Two protons and three neutrons in the 0h11/2 shell with an attraction in J = 10 pairs alone: bounds on the lowest I = 27/2, T = 1/2 level

Two protons and three neutrons occupy one j = 11/2 orbit, a finite basis of 24 states. In MeV,
H = −n₁₀,
where n_J counts the pairs of angular momentum J = 0, …, 11 (isospin 1 for even J, 0 for odd). The lowest level thus has as many J = 10 pairs as its quantum numbers permit. Bound E, the lowest of the 22 levels with total spin I = 27/2 and isospin T = 1/2.

Bounds are rounded outwards (lower ones down, upper ones up), and the certificate's collected terms down. Gaps and percentages come from the printed numbers.

⟨H⟩ depends only on the mean n_J ≥ 0, so minimizing it under any conditions that every state obeys bounds E from below. There are 5·4/2 = 10 pairs, so E ≥ 10·(−1) = −10. Written as a sum over pairs, T² fixes Y = n₀ + n₂ + n₄ + n₆ + n₈ + n₁₀ at T(T + 1)/2 + 3·5·3/8 = 6. Likewise I² fixes X = 2 n₁ + 6 n₂ + 12 n₃ + 20 n₄ + 30 n₅ + 42 n₆ + 56 n₇ + 72 n₈ + 90 n₉ + 110 n₁₀ + 132 n₁₁ at I(I + 1) + 5·3·j(j + 1) = 783/4 + 2145/4 = 732. These sum rules give −6.00, at n₃ = 8/3, n₅ = 4/3 and n₁₀ = 6.

The square of the rank-k multipole operator (k = 2, …, 11) can't be negative. Recoupled into pairs, it is G_k = 5 + 2 Σ R_k(J) n_J ≥ 0, with R_k(J) = −12(−1)^J{11/2 11/2 J; 11/2 11/2 k} (a 6j symbol). The isovector one (k ≥ 1) is G′_k = 15 + 2 (Σ_(J even) − 3 Σ_(J odd)) R_k(J) n_J ≥ 0. The SO(5) quasi-spin Casimir gives n₀ = [(5 − v)(25 − v)/4 + t(t + 1) − 3/4]/12 at seniority v and reduced isospin t. State counting allows (v, t) = (3, 3/2), (3, 1/2) and (5, 1/2), with n₀ = 7/6, 11/12 and 0, so n₀ ≤ 7/6.

Of these 22 inequalities the minimum violates one. Each step imposes the violated one that raises the bound most. Bounds come from the unrounded minima.
1. G₄ = 5 + (6006 n₀ + 4326 n₁ + 1614 n₂ − 1058 n₃ − 2593 n₄ − 2345 n₅ − 525 n₆ + 1659 n₇ + 2373 n₈ + 333 n₉ − 2871 n₁₀ + 1089 n₁₁)/3003 is −2.72 there. Imposing G₄ ≥ 0 gains nothing, but moves the minimum to n₁ ≈ 1.73, n₅ ≈ 2.26, n₇ ≈ 0.0152 and n₁₀ = 6.
2. G₃ = 5 − (6006 n₀ + 4998 n₁ + 3198 n₂ + 1006 n₃ − 1058 n₄ − 2450 n₅ − 2730 n₆ − 1722 n₇ + 294 n₈ + 2358 n₉ + 2574 n₁₀ − 2178 n₁₁)/3003 is −1.17 there. Imposing G₃ ≥ 0 gives E ≥ −5.73, at n₁ ≈ 1.413, n₅ ≈ 2.205, n₆ ≈ 0.2701, n₇ ≈ 0.3821 and n₁₀ ≈ 5.730. In its place, G₅ (which was −0.91) would give no gain.
3. G₅ = 5 − (14586 n₀ + 8466 n₁ − 102 n₂ − 5950 n₃ − 5695 n₄ − 307 n₅ + 4953 n₆ + 4269 n₇ − 2445 n₈ − 5625 n₉ + 4851 n₁₀ − 1089 n₁₁)/7293 is −0.766 there. Imposing G₅ ≥ 0 gives E ≥ −5.68, at n₁ ≈ 1.09, n₃ ≈ 0.715, n₅ ≈ 1.53, n₆ ≈ 0.321, n₇ ≈ 0.661 and n₁₀ ≈ 5.68.
Now all 22 hold. For a certificate, subtract the conditions with rounded multipliers, collect terms, and give all 10 pairs the lowest coefficient:
H ≥ H − 0.201 G₄ − 0.223 G₃ − 0.0658 G₅ + 0.0154 (Y − 6) + 0.00663 (X − 732)
≥ −7.3946 + 0.1910 n₀ + 0.1712 n₁ + 0.1837 n₂ + 0.1713 n₃ + 0.1916 n₄ + 0.1711 n₅ + 0.1709 n₆ + 0.1708 n₇ + 0.3337 n₈ + 0.6987 n₉ + 0.1717 n₁₀ + 0.6307 n₁₁
≥ −7.3946 + 10·0.1708 ≥ −5.69. The unrounded certificate, which isn't printed, proves the stronger −5.68.
Leaving out one group at a time, the linear program falls to −6.00 without the even-rank G_k and to −6.00 without the odd-rank G_k, and can spare seniority or the G′_k.

Trial states in this sector bound E from above. One of greatest G₂, with n_J ≈ 0.39, 0.21, 0.93, 0.89, 0.51, 0.71, 0.15, 0.17, 0.73, 0.28, 3.28, 1.74, gives E ≤ −3.27. The best I = 27/2, T = 1/2 vector in 146 determinants (50 ms), with n_J ≈ 0.11, 0.31, 0.14, 0.54, 0.31, 0.98, 0.34, 1.26, 1.19, 0.80, 3.92, 0.11, gives E ≤ −3.92. The best vector's excess of 1.77 MeV over −5.69 comes from the certificate's terms (multiplier times value in the unrounded state), led by 0.201·2.47 for G₄ (28%), 0.5279·0.797 for n₉ (24%), 0.223·1.86 for G₃ (23%), 0.1629·1.19 for n₈ (11%) and 0.0658·2.61 for G₅ (10%).

For O of the form a†a†a† (T1) or a†a†a (T2), the three-body terms of O†O + OO† ≥ 0 cancel, which leaves 61 matrix conditions on the n_J, of size ≤ 12. Step 3 violates eleven, above all T2 at rank 5/2 and isospin 1/2. That one implies 16 n₀ + 15 n₁ + 28 n₂ + 28 n₃ + 17 n₄ + 14 n₅ + 10 n₆ + 24 n₇ + 72 n₈ + 32 n₉ − 36 n₁₀ + 35 n₁₁ ≥ 0, where step 3 has −128, and this cut alone gives −5.04. With all 61, a minimum (uncertified) has n_J ≈ 0.00, 0.48, 0.00, 1.10, 0.00, 1.11, 0.00, 1.30, 1.28, 0.00, 4.72, 0.00.
conditions | E ≥ | gap | time
sum rules | −6.00 | 103% | <1 ms
linear program | −5.68 | 88% | 2 ms
+ T1 | −5.68 | 88% | 30 ms
+ T2 | −4.73 | 40% | 70 ms
Gaps to the upper bound are shares of the 2.01 MeV of binding below −1.91, the mean energy of all T = 1/2 states. So −4.73 ≤ E ≤ −3.92 MeV, with the lower bound from the T2 row, whose own certificate isn't printed.

Adding ⟨H⟩ ≤ −3.92 and extremizing each n_J encloses its mean in the true lowest state.
J | linear program | + T1, T2
0 | 0.00 to 1.17 | 0.00 to 1.16
1 | 0.00 to 2.11 | 0.00 to 1.49
2 | 0.00 to 2.08 | 0.00 to 1.84
3 | 0.00 to 3.41 | 0.00 to 2.52
4 | 0.00 to 2.08 | 0.00 to 1.78
5 | 0.00 to 3.72 | 0.00 to 2.81
6 | 0.00 to 2.08 | 0.00 to 1.83
7 | 0.00 to 4.00 | 0.00 to 3.36
8 | 0.00 to 2.08 | 0.00 to 2.08
9 | 0.00 to 2.60 | 0.00 to 1.63
10 | 3.92 to 5.68 | 3.92 to 4.73
11 | 0.00 to 2.02 | 0.00 to 1.78
An average state of this isospin has n₁₀ = 21/11, so the lowest one has at least 2.0 times as many J = 10 pairs.